Bounds on Be₄¹⁴⁺ (regular tetrahedron, R = 0.8 bohr) carried over from other molecules

Two electrons move in the continuum around fixed nuclei: Be(1), Be(2), Be(3) and Be(4) form a regular tetrahedron of edge R, where R = 0.8. In atomic units Ĥ = h₁ + h₂ + 1/r₁₂, with h = −∇²/2 − 4/r_Be(1) − 4/r_Be(2) − 4/r_Be(3) − 4/r_Be(4). Energies omit the nuclear repulsion, 6·16/0.8 = 120. The point group is Td, with Be(1) at (0.28, 0.28, 0.28), Be(2) at (−0.28, −0.28, 0.28), Be(3) at (0.28, −0.28, −0.28) and Be(4) at (−0.28, 0.28, −0.28). How well do certified results for other charges and sizes bound the energy E of its lowest singlet and triplet, with no new integral?

Bounds are rounded outwards (lower ones down, upper ones up), with L/κ and its weighted sum rounded down. Percentages come from the printed numbers.

Let another molecule have the certified lower bound L, and fit on some of these centres when enlarged κ times. Scaling gives κT − ΣZ/r + 1/r₁₂ ≥ L/κ with its charges Z, where T is the kinetic energy. Averaging over equivalent placings shares those charges out. From a library of solved molecules of comparable charge and size, a linear program picks some, with weights w that use no more repulsion than Ĥ has (Σw ≤ 1), and leave a share t = 1 − Σwκ ≥ 0 of T. If charges totalling z are missing once w is rounded down, they and tT are bounded like a hydrogenic atom, which costs z²/t for singlets and 5z²/(8t) for triplets. Then E is at least Σ wL/κ less that cost. Each row names a molecule, its charges and the centres that it is put on, and κ is the first two centres' distance here over that in the molecule (rounded up if irrational). The linear program is run with molecules of up to two, three and then four centres, and a run is left out if it closes under a tenth of the remaining gap to the direct upper bound below.

singlets of diatomics | L | κ | Z at Be(1) | L/κ | w
N₂¹²⁺ (7, 7) on Be(1), Be(2) | −65.942 | 0.8/0.8 = 1 | 3.5 | −65.942 | 0.5
F₂¹⁶⁺ (9, 9) on Be(1), Be(2) | −102.462 | 0.8/0.8 = 1 | 4.5 | −102.462 | 0.5
weighted sum |  | 1 | 4 | −84.2020 | 1

No charge is missing, so E ≥ −84.2020.

singlets of up to three centres | L | κ | Z at Be(1) | L/κ | w
B₃¹³⁺ (5, 5, 5) on Be(1), Be(2), Be(3) | −46.156 | 0.8/1 = 0.8 | 3.75 | −57.695 | 2/3
C₃¹⁶⁺ (6, 6, 6) on Be(1), Be(2), Be(3) | −92.328 | 0.8/0.5 = 1.6 | 4.5 | −57.705 | 0.25
C₃¹⁶⁺ (6, 6, 6) on Be(1), Be(2), Be(3) | −60.498 | 0.8/1 = 0.8 | 4.5 | −75.623 | 1/12
weighted sum |  | 1 | 4 | −59.1915 | 1

No charge is missing, so E ≥ −59.1915. From above, the library's best singlet trial function for this shape, that of Li₄¹⁰⁺ (3, 3, 3, 3) on Be(1), Be(2), Be(3), Be(4), with κ = 1, has T ≤ 9.652, 1/r₁₂ ≤ 1.726 and Σ1/r ≥ 3.877 at Be(1)/Be(2)/Be(3)/Be(4), so E ≤ 9.652 + (1.726 − 16·3.877) ≤ −50.654.

triplets of diatomics | L | κ | Z at Be(1) | L/κ | w
NC¹¹⁺ (7, 6) on Be(1), Be(2) | −54.574 | 0.8/1 = 0.8 | 3.25 | −68.218 | 0.4
F₂¹⁶⁺ (9, 9) on Be(1), Be(2) | −109.465 | 0.8/0.6 = 4/3 | 4.5 | −82.099 | 0.24
F₂¹⁶⁺ (9, 9) on Be(1), Be(2) | −102.357 | 0.8/0.8 = 1 | 4.5 | −102.357 | 0.36
weighted sum |  | 1 | 4 | −83.8395 | 1

No charge is missing, so E ≥ −83.8395.

triplets of up to three centres | L | κ | Z at Be(1) | L/κ | w
B₃¹³⁺ (5, 5, 5) on Be(1), Be(2), Be(3) | −44.750 | 0.8/1 = 0.8 | 3.75 | −55.938 | 2/3
C₃¹⁶⁺ (6, 6, 6) on Be(1), Be(2), Be(3) | −82.623 | 0.8/0.5 = 1.6 | 4.5 | −51.640 | 0.25
C₃¹⁶⁺ (6, 6, 6) on Be(1), Be(2), Be(3) | −59.660 | 0.8/1 = 0.8 | 4.5 | −74.575 | 1/12
weighted sum |  | 1 | 4 | −56.4166 | 1

No charge is missing, so E ≥ −56.4166. From above, the library's best triplet trial function for this shape, that of Li₄¹⁰⁺ (3, 3, 3, 3) on Be(1), Be(2), Be(3), Be(4), with κ = 1, has T ≤ 13.010, 1/r₁₂ ≤ 1.219 and Σ1/r ≥ 3.737 at Be(1)/Be(2)/Be(3)/Be(4), so E ≤ 13.010 + (1.219 − 16·3.737) ≤ −45.563.

Solving this system directly shows the losses. In brackets is each bound's distance from the direct upper bound, relative to the ionization energy (the ion's ground energy, from a separate trial function, less this level's upper bound: −26.538 + 51.167 = 24.629 for ¹A₁, −26.538 + 46.389 = 19.851 for ³T₂):

spin | direct enclosure | direct, without electron repulsion | carried lower bounds | carried upper bound
singlet | [−51.167914, −51.167809] | −53.078 (7.8%) | −84.2020 (134%), −59.1915 (33%) | −50.654 (2.1%)
triplet | [−46.389519, −46.389395] | −47.732 (6.8%) | −83.8395 (189%), −56.4166 (51%) | −45.563 (4.2%)